Three-index conditions on a few orbitals: nitrous oxide (N₂O) with N1–N2 at 1.9 Å, (10e, 8o)

The model geometry is linear, with these bond lengths in Å: N1–N2 1.13; N2–O 1.17. From there N1–N2 is set to 1.9 Å, the pieces moving rigidly. H is the Coulomb Hamiltonian of 10 electrons in the 8 natural orbitals of a ¹A₁ CASSCF/cc-pVDZ solution, with 6 inner orbitals (6 a₁) kept full. This finite model is defined by its integrals in double precision, and its lower bounds say nothing about the continuum.

Orbitals (C2v labels; main atomic weights):
1 (b₁), 2 (b₂): π(N2–O); O 2p 63%, N2 2p 36%
3 (a₁): mixed σ; N2 2s 46%, N2 2p 32%
4 (b₁), 5 (b₂): mixed π; N1 2p 76%, N2 2p 13%
6 (b₁), 7 (b₂): π*(N1–N2, N2–O); N2 2p 51%, O 2p 26%
8 (a₁): σ*(N1–N2); N1 2p 85%, N2 2s 9%

The determinant Φ with occupations |22222000⟩ lies at −183.3454 hartree. E is H's lowest singlet eigenvalue, in millihartree (mEh) from there, and −E will be called the correlation energy. On which orbitals must T1 and T2′ be imposed to mend the DQG lower bound?

Energy bounds are rounded outwards (lower ones down, upper ones up). The gaps and percentages that follow come from the printed numbers.

⟨H⟩ is linear in the one- and two-electron density matrices (the moments), so its minimum under conditions that every state obeys is a lower bound, here certified in interval arithmetic. The minimizing moments are called the optimum. With annihilators a, occupations n = a†a and their total N, ⟨B†B⟩ ≥ 0 for any linear combination B of monomials aa (D), a†a† (Q) or a†a (G). For aaa (T1) or a†aa (T2), the three-electron terms cancel in ⟨B†B + BB†⟩ ≥ 0. T2′ is ⟨B†B + CC†⟩ ≥ 0, where C is of type a†aa and B adds single annihilators to it. The moments are spin-invariant, and obey the sum rules ⟨X(N − 10)⟩ = ⟨XS_z⟩ = 0 for X = 1 or a†a.

Full CI (326 ¹A₁ functions) gives a state Ψ with the leading weights |22222000⟩ 0.691, |22211110⟩ 0.070, |22202200⟩ 0.039, |22220020⟩ 0.039, |11222110⟩ 0.014, |22112101⟩ 0.012 and occupations 1.945, 1.945, 1.940, 1.739, 1.739, 0.304, 0.304, 0.085. Another singlet lies only about 59 mEh higher, so an optimum may resemble a mixture of states more than Ψ. Ψ proves E ≤ −273.40 and is numerically exact, so a lower bound's gap to that is its own slack. DQG gives E ≥ −310.5 in 0.09 s, a gap of 37.1 mEh, or 14% of the correlation energy.

Restricted to k orbitals, T1 and T2′ are matrices with one row for each operator, or k(2k² − k + 1) spin-adapted rows. The DQG optimum, with (uncertified) occupations 1.932, 1.932, 1.919, 1.675, 1.675, 0.354, 0.354, 0.160, violates them by over 10⁻⁵ on 2 of the 28 pairs, 24 of the 56 triples and 61 of the 70 quadruples of orbitals. An eigenvalue is the least value of a condition's mean square over B with coefficients of norm 1. Each line below adds the conditions on one of the most violated sets to DQG, or on all sets of a size at once, as separate matrices.
orbitals | rows | lowest eigenvalue | E ≥ | DQG gap closed
{4,8} | 14 | −0.0020 | −310.5 | 0%
{5,8} | 14 | −0.0020 | −310.5 | 0%
{1,4,6} | 48 | −0.014 | −310.3 | 0.5%
{2,5,7} | 48 | −0.014 | −310.3 | 0.5%
{4,6,8} | 48 | −0.012 | −310.4 | 0.3%
{3,4,6,8} | 116 | −0.023 | −309.4 | 3.0%
{3,5,7,8} | 116 | −0.023 | −309.4 | 3.0%
{1,4,6,8} | 116 | −0.018 | −310.1 | 1.1%
{2,5,7,8} | 116 | −0.018 | −310.1 | 1.1%
all pairs | 392 | – | −310.5 | 0%
all triples | 2688 | – | −309.6 | 2.4%
all quadruples | 8120 | – | −306.6 | 11%

Now grow the best of those quadruples, 3 [mixed σ], 4 [mixed π], 6 [π*(N1–N2, N2–O)] and 8 [σ*(N1–N2)], by adding each time the orbital that exposes the lowest eigenvalue. The DQG optimum violates T1 on the set. Take B₁ = a₈↑a₆↓a₃↑, B₂ = a₈↓a₄↑a₃↑ and B₃ = a₈↑a₄↓a₃↑ (braces are anticommutators).
rounded mean of | Ψ | DQG
{B₁†, B₁} = n₃↑n₆↓n₈↑ + (1−n₃↑)(1−n₆↓)(1−n₈↑) = 1 − n₃↑ − n₆↓ − n₈↑ + n₃↑n₆↓ + n₃↑n₈↑ + n₆↓n₈↑ | 0.0082 | 0.0288
{B₂†, B₂} = n₃↑n₄↑n₈↓ + (1−n₃↑)(1−n₄↑)(1−n₈↓) | 0.0211 | 0.0222
{B₃†, B₃} = n₃↑n₄↓n₈↑ + (1−n₃↑)(1−n₄↓)(1−n₈↑) | 0.0109 | 0.0125
{B₁†, B₂} = [n₃↑ + (1−n₃↑)]a†₆↓a†₈↑a₈↓a₄↑ = a†₆↓a†₈↑a₈↓a₄↑ | 0.0020 | 0.0116
{B₁†, B₃} = [n₃↑n₈↑ − (1−n₃↑)(1−n₈↑)]a†₆↓a₄↓ = −(1 − n₃↑ − n₈↑)a†₆↓a₄↓ | −0.0009 | −0.0094
{B₂†, B₃} = [n₃↑ + (1−n₃↑)]a†₄↑a†₈↓a₈↑a₄↓ = a†₄↑a†₈↓a₈↑a₄↓ | 0.0029 | 0.0104
For B = 2B₁ − 2B₂ + 3B₃, the last column gives ⟨B†B + BB†⟩ = 4×0.0288 + 4×0.0222 + 9×0.0125 − 8×0.0116 − 12×0.0094 − 12×0.0104 = −0.0139, against 0.1537 in Ψ.
The DQG optimum violates T2′ on the set. Take B₁ = a†₃↓a₈↑a₄↑, B₂ = a†₈↓a₈↑a₄↑ and B₃ = a†₈↓a₈↑a₆↑.
rounded mean of | Ψ | DQG
{B₁†, B₁} = (1−n₃↓)n₄↑n₈↑ + n₃↓(1−n₄↑)(1−n₈↑) = n₃↓ − n₃↓n₄↑ − n₃↓n₈↑ + n₄↑n₈↑ | 0.1072 | 0.1325
{B₂†, B₂} = n₄↑n₈↑(1−n₈↓) + (1−n₄↑)(1−n₈↑)n₈↓ | 0.0251 | 0.0339
{B₃†, B₃} = n₆↑n₈↑(1−n₈↓) + (1−n₆↑)(1−n₈↑)n₈↓ | 0.0160 | 0.0071
{B₁†, B₂} = −[n₄↑n₈↑ − (1−n₄↑)(1−n₈↑)]a†₈↓a₃↓ = (1 − n₄↑ − n₈↑)a†₈↓a₃↓ | 0.0007 | −0.0091
{B₁†, B₃} = [n₈↑ + (1−n₈↑)]a†₄↑a†₈↓a₆↑a₃↓ = a†₄↑a†₈↓a₆↑a₃↓ | 0.0182 | 0.0310
{B₂†, B₃} = [n₈↑(1−n₈↓) − (1−n₈↑)n₈↓]a†₄↑a₆↑ = (n₈↑ − n₈↓)a†₄↑a₆↑ | 0.0020 | 0.0116
For B = B₁ + B₂ − 3B₃, the last column gives ⟨B†B + BB†⟩ = 0.1325 + 0.0339 + 9×0.0071 − 2×0.0091 − 6×0.0310 − 6×0.0116 = −0.0435, against 0.1565 in Ψ. With 116 rows on {3,4,6,8} (0.1 s), E ≥ −309.4: 3.0% of the DQG gap is closed.

Adding orbital 1, 2, 5 or 7 would expose an eigenvalue of −0.018, −0.0047, −0.0095 or −0.0088, so 1 [π(N2–O)] is next. The previous optimum violates T1 on the enlarged set. Take B₁ = a₄↓a₄↑a₁↑, B₂ = a₆↓a₆↑a₁↑ and B₃ = a₆↑a₄↓a₁↑.
rounded mean of | Ψ | optimum
{B₁†, B₁} = n₁↑n₄↑n₄↓ + (1−n₁↑)(1−n₄↑)(1−n₄↓) = 1 − n₁↑ − n₄↑ − n₄↓ + n₁↑n₄↑ + n₁↑n₄↓ + n₄↑n₄↓ | 0.784 | 0.750
{B₂†, B₂} = n₁↑n₆↑n₆↓ + (1−n₁↑)(1−n₆↑)(1−n₆↓) | 0.066 | 0.070
{B₃†, B₃} = n₁↑n₄↓n₆↑ + (1−n₁↑)(1−n₄↓)(1−n₆↑) | 0.061 | 0.051
{B₁†, B₂} = [n₁↑ + (1−n₁↑)]a†₄↑a†₄↓a₆↓a₆↑ = a†₄↑a†₄↓a₆↓a₆↑ | −0.169 | −0.220
{B₁†, B₃} = −[n₁↑n₄↓ − (1−n₁↑)(1−n₄↓)]a†₄↑a₆↑ = (1 − n₁↑ − n₄↓)a†₄↑a₆↑ | 0.041 | 0.043
{B₂†, B₃} = −[n₁↑n₆↑ − (1−n₁↑)(1−n₆↑)]a†₆↓a₄↓ = (1 − n₁↑ − n₆↑)a†₆↓a₄↓ | −0.041 | −0.043
For B = B₁ + 3B₂ + 2B₃, the last column gives ⟨B†B + BB†⟩ = 0.750 + 9×0.070 + 4×0.051 − 6×0.220 + 4×0.043 − 12×0.043 = −0.080, against 0.280 in Ψ.
The previous optimum violates T2′ on the enlarged set. Take B₁ = a†₆↓a₃↑a₁↑, B₂ = a†₈↓a₄↑a₁↑ and B₃ = a†₃↓a₆↑a₁↑.
rounded mean of | Ψ | optimum
{B₁†, B₁} = n₁↑n₃↑(1−n₆↓) + (1−n₁↑)(1−n₃↑)n₆↓ = n₆↓ + n₁↑n₃↑ − n₁↑n₆↓ − n₃↑n₆↓ | 0.8228 | 0.8075
{B₂†, B₂} = n₁↑n₄↑(1−n₈↓) + (1−n₁↑)(1−n₄↑)n₈↓ | 0.8227 | 0.7872
{B₃†, B₃} = n₁↑(1−n₃↓)n₆↑ + (1−n₁↑)n₃↓(1−n₆↑) | 0.0138 | 0.0135
{B₁†, B₂} = −[n₁↑ + (1−n₁↑)]a†₃↑a†₈↓a₆↓a₄↑ = −a†₃↑a†₈↓a₆↓a₄↑ | −0.0098 | −0.0123
{B₁†, B₃} = −[n₁↑ + (1−n₁↑)]a†₃↑a†₃↓a₆↓a₆↑ = −a†₃↑a†₃↓a₆↓a₆↑ | 0.0354 | 0.0597
{B₂†, B₃} = [n₁↑ + (1−n₁↑)]a†₃↓a†₄↑a₈↓a₆↑ = a†₃↓a†₄↑a₈↓a₆↑ | −0.0775 | −0.0923
For B = B₁ − 2B₂ − 14B₃, the last column gives ⟨B†B + BB†⟩ = 0.8075 + 4×0.7872 + 196×0.0135 + 4×0.0123 − 28×0.0597 − 56×0.0923 = −0.1889, against 1.5264 in Ψ. With 230 rows on {1,3,4,6,8} (0.2 s), E ≥ −307.9: 7.0% of the DQG gap is closed.

Adding orbital 2, 5 or 7 would expose an eigenvalue of −0.0078, −0.016 or −0.011, so 5 [mixed π] is next. The previous optimum violates T1 on the enlarged set. Take B₁ = a₆↑a₅↑a₃↓, B₂ = a₈↓a₆↑a₅↑ and B₃ = a₈↓a₅↑a₄↑.
rounded mean of | Ψ | optimum
{B₁†, B₁} = n₃↓n₅↑n₆↑ + (1−n₃↓)(1−n₅↑)(1−n₆↑) = 1 − n₃↓ − n₅↑ − n₆↑ + n₃↓n₅↑ + n₃↓n₆↑ + n₅↑n₆↑ | 0.1097 | 0.1452
{B₂†, B₂} = n₅↑n₆↑n₈↓ + (1−n₅↑)(1−n₆↑)(1−n₈↓) | 0.0853 | 0.1212
{B₃†, B₃} = n₄↑n₅↑n₈↓ + (1−n₄↑)(1−n₅↑)(1−n₈↓) | 0.0351 | 0.0069
{B₁†, B₂} = [n₅↑n₆↑ − (1−n₅↑)(1−n₆↑)]a†₃↓a₈↓ = −(1 − n₅↑ − n₆↑)a†₃↓a₈↓ | 0.0006 | −0.0079
{B₁†, B₃} = [n₅↑ + (1−n₅↑)]a†₃↓a†₆↑a₈↓a₄↑ = a†₃↓a†₆↑a₈↓a₄↑ | 0.0182 | 0.0288
{B₂†, B₃} = −[n₅↑n₈↓ − (1−n₅↑)(1−n₈↓)]a†₆↑a₄↑ = (1 − n₅↑ − n₈↓)a†₆↑a₄↑ | 0.0341 | 0.0189
For B = B₁ + B₂ − 5B₃, the last column gives ⟨B†B + BB†⟩ = 0.1452 + 0.1212 + 25×0.0069 − 2×0.0079 − 10×0.0288 − 10×0.0189 = −0.0539, against 0.5507 in Ψ.
The previous optimum violates T2′ on the enlarged set. Take B₁ = a†₅↓a₈↑a₄↑, B₂ = a†₅↓a₄↑a₃↑, B₃ = a†₅↓a₆↑a₃↑ and B₄ = a†₃↓a₅↑a₄↑, with {B₃†, B₄} = 0.
rounded mean of | Ψ | optimum
{B₁†, B₁} = n₄↑(1−n₅↓)n₈↑ + (1−n₄↑)n₅↓(1−n₈↑) = n₅↓ − n₄↑n₅↓ + n₄↑n₈↑ − n₅↓n₈↑ | 0.0874 | 0.1336
{B₂†, B₂} = n₃↑n₄↑(1−n₅↓) + (1−n₃↑)(1−n₄↑)n₅↓ | 0.0789 | 0.0948
{B₃†, B₃} = n₃↑(1−n₅↓)n₆↑ + (1−n₃↑)n₅↓(1−n₆↑) | 0.0528 | 0.0394
{B₄†, B₄} = (1−n₃↓)n₄↑n₅↑ + n₃↓(1−n₄↑)(1−n₅↑) | 0.0383 | 0.0144
{B₁†, B₂} = −[n₄↑(1−n₅↓) − (1−n₄↑)n₅↓]a†₈↑a₃↑ = −(n₄↑ − n₅↓)a†₈↑a₃↑ | 0.0023 | −0.0016
{B₁†, B₃} = [(1−n₅↓) + n₅↓]a†₄↑a†₈↑a₆↑a₃↑ = a†₄↑a†₈↑a₆↑a₃↑ | 0.0281 | 0.0490
{B₁†, B₄} = [n₄↑ + (1−n₄↑)]a†₃↓a†₈↑a₅↓a₅↑ = a†₃↓a†₈↑a₅↓a₅↑ | 0.0039 | 0.0087
{B₂†, B₃} = [n₃↑(1−n₅↓) − (1−n₃↑)n₅↓]a†₄↑a₆↑ = (n₃↑ − n₅↓)a†₄↑a₆↑ | 0.0343 | 0.0327
{B₂†, B₄} = [n₄↑ + (1−n₄↑)]a†₃↑a†₃↓a₅↓a₅↑ = a†₃↑a†₃↓a₅↓a₅↑ | 0.0111 | 0.0239
For B = B₁ + B₂ − 2B₃ − 2B₄, the last column gives ⟨B†B + BB†⟩ = 0.1336 + 0.0948 + 4×0.0394 + 4×0.0144 − 2×0.0016 − 4×0.0490 − 4×0.0087 − 4×0.0327 − 4×0.0239 = −0.0168, against 0.2257 in Ψ. With 402 rows on {1,3,4,5,6,8} (0.3 s), E ≥ −306.6: 11% of the DQG gap is closed.

Adding orbital 2 or 7 would expose an eigenvalue of −0.022 or −0.036, so 7 [π*(N1–N2, N2–O)] is next. With 644 rows on {1,3,4,5,6,7,8} (0.6 s), E ≥ −295.8: 40% of the DQG gap is closed.

Orbital 2 [π(N2–O)] comes last. With 968 rows on {1,2,3,4,5,6,7,8} (1.2 s), E ≥ −282.46: 76% of the DQG gap is closed, and 9.06 mEh (3.3% of the correlation energy) is left.

Leaving one orbital out loses part of the full gain, from DQG to T1 and T2′ on all orbitals:
orbital | occupation in Ψ | E ≥ | share of the full gain lost
1 [π(N2–O)] | 1.945 | −295.8 | 48%
2 [π(N2–O)] | 1.945 | −295.8 | 48%
3 [mixed σ] | 1.940 | −301.2 | 67%
4 [mixed π] | 1.739 | −304.1 | 77%
5 [mixed π] | 1.739 | −304.1 | 77%
6 [π*(N1–N2, N2–O)] | 0.304 | −303.5 | 75%
7 [π*(N1–N2, N2–O)] | 0.304 | −303.5 | 75%
8 [σ*(N1–N2)] | 0.085 | −300.5 | 64%

So 7 of the 8 orbitals, with 67% of the rows, bring 52% of what all 8 gain.